Consistent marginals for the spin-(2, ½) XX chain with a field along x

Each cell n ∈ ℤ has spins aₙ and bₙ of lengths 2 and ½ (ħ = 1), and

H = Σₙ [aˣₙbˣₙ + aʸₙbʸₙ + bˣₙaˣₙ₊₁ + bʸₙaʸₙ₊₁ − 0.5 (aˣₙ + bˣₙ)].

Bound the ground-state energy per cell, e, by requiring a cluster's density matrix to look translation invariant.

Gaps and percentages come from the printed, rounded numbers, unless stated otherwise.

On the consecutive sites b₁, a₂, b₂, a₃, b₃ (written b₁…b₃), sharing each term equally among its copies gives

K = (1/2) (aˣ₂bˣ₂ + aʸ₂bʸ₂ + aˣ₃bˣ₃ + aʸ₃bʸ₃ + bˣ₁aˣ₂ + bʸ₁aʸ₂ + bˣ₂aˣ₃ + bʸ₂aʸ₃) − (1/4) (aˣ₂ + aˣ₃) − (1/6) (bˣ₁ + bˣ₂ + bˣ₃),

whose translates add up to H. The lowest of the 200 levels of K is −2.9555. So e ≥ −2.9555 (bounds are verified and rounded outwards). Averaged over translations, the true state has the same reduced density matrix (marginal) on b₁a₂b₂ and b₂a₃b₃, and minimizing ⟨K⟩ under that condition raises the bound to −2.9026. To see what matters, each row below requires one more operator to have the same mean on all its copies in the cluster. Each was picked for its gain and simplicity, from up to 13 tried at that step.

operator | copies' means in the previous optimal density matrix | e ≥ | part of the full gain so far | lost if only this row is dropped (from unrounded values)
aˣₙbˣₙ + aʸₙbʸₙ | −1.07, −1.17 | −2.9361 | 37% | 57%
bˣₙaˣₙ₊₁ + bʸₙaʸₙ₊₁ | −1.16, −1.02 | −2.9048 | 96% | 57%
bˣₙ | −0.474, −0.446, −0.474 | −2.9032 | 99% | 3%

The multipliers of these conditions add terms that cancel between translates. Rounded, they give the certificate

K′ = 0.85 (aˣ₂bˣ₂ + aʸ₂bʸ₂) + 0.15 (aˣ₃bˣ₃ + aʸ₃bʸ₃) + 0.15 (bˣ₁aˣ₂ + bʸ₁aʸ₂) + 0.85 (bˣ₂aˣ₃ + bʸ₂aʸ₃) − 0.25 aˣ₂ − 0.25 aˣ₃ − 0.2 bˣ₁ − 0.1 bˣ₂ − 0.2 bˣ₃.

The lowest of the 200 levels of K′ is −2.90452. So e ≥ −2.9046. The last row's −2.9032 uses the multipliers before rounding, and the full −2.9026 uses all the conditions, in separate certificates.

Matrix-product states of bond dimension χ give e ≤ −2.892 (χ = 2) and −2.8937 (χ = 4 to 32). The best product state found has −2.7500, so the correlation energy is about 0.1437. The table's three lower bounds impose no condition, equal means for the terms of H, and equal marginals. The gap from the third to −2.8937 is given relative to the correlation energy.

best cluster tried of each length | states | no condition | terms of H | marginals | gap | time
a₁b₁a₂ | 50 | −2.934 | −2.934 | −2.934 | 28% | 0.03 s
a₁…b₂ | 100 | −2.955 | −2.913 | −2.911 | 12% | 0.1 s
b₁…b₃ | 200 | −2.9555 | −2.9032 | −2.9026 | 6.2% | 0.8 s

Hence −2.9026 ≤ e ≤ −2.8937. The lower bound comes from the marginals on b₁…b₃, by a separate certificate that is not printed. On b₁…b₃, operators outside H close 6% of the gap left at −2.9032.

uncertified mean | optimum on 5 spins | trial state
aˣₙbˣₙ + aʸₙbʸₙ | −1.084 | −1.076
bˣₙaˣₙ₊₁ + bʸₙaʸₙ₊₁ | −1.084 | −1.076
aˣₙ | 1.917 | 1.939
bˣₙ | −0.447 | −0.456

The optimum has entropy under 0.01 bits on b₁…b₃ but 0.41 on b₁a₂b₂, a drop that no translation-invariant state can have.

With coefficient g on O = aˣₙ + bˣₙ, equal marginals within b₁…b₃ and freshly optimized trial states with χ ≤ 16 give:

g | e ≥ | e ≤ | product state | gap | ⟨O⟩ at the optimum | in the trial state
−0.25 | −2.540 | −2.524 | −2.375 | 11% | 1.429 | 1.465
−0.5 | −2.9026 | −2.8937 | −2.7500 | 6.2% | 1.469 | 1.483
−0.75 | −3.2718 | −3.2653 | −3.1250 | 4.6% | 1.483 | 1.490
−1 | −3.6434 | −3.6382 | −3.5000 | 3.8% | 1.489 | 1.493
−1.5 | −4.3897 | −4.3858 | −4.2500 | 2.9% | 1.495 | 1.497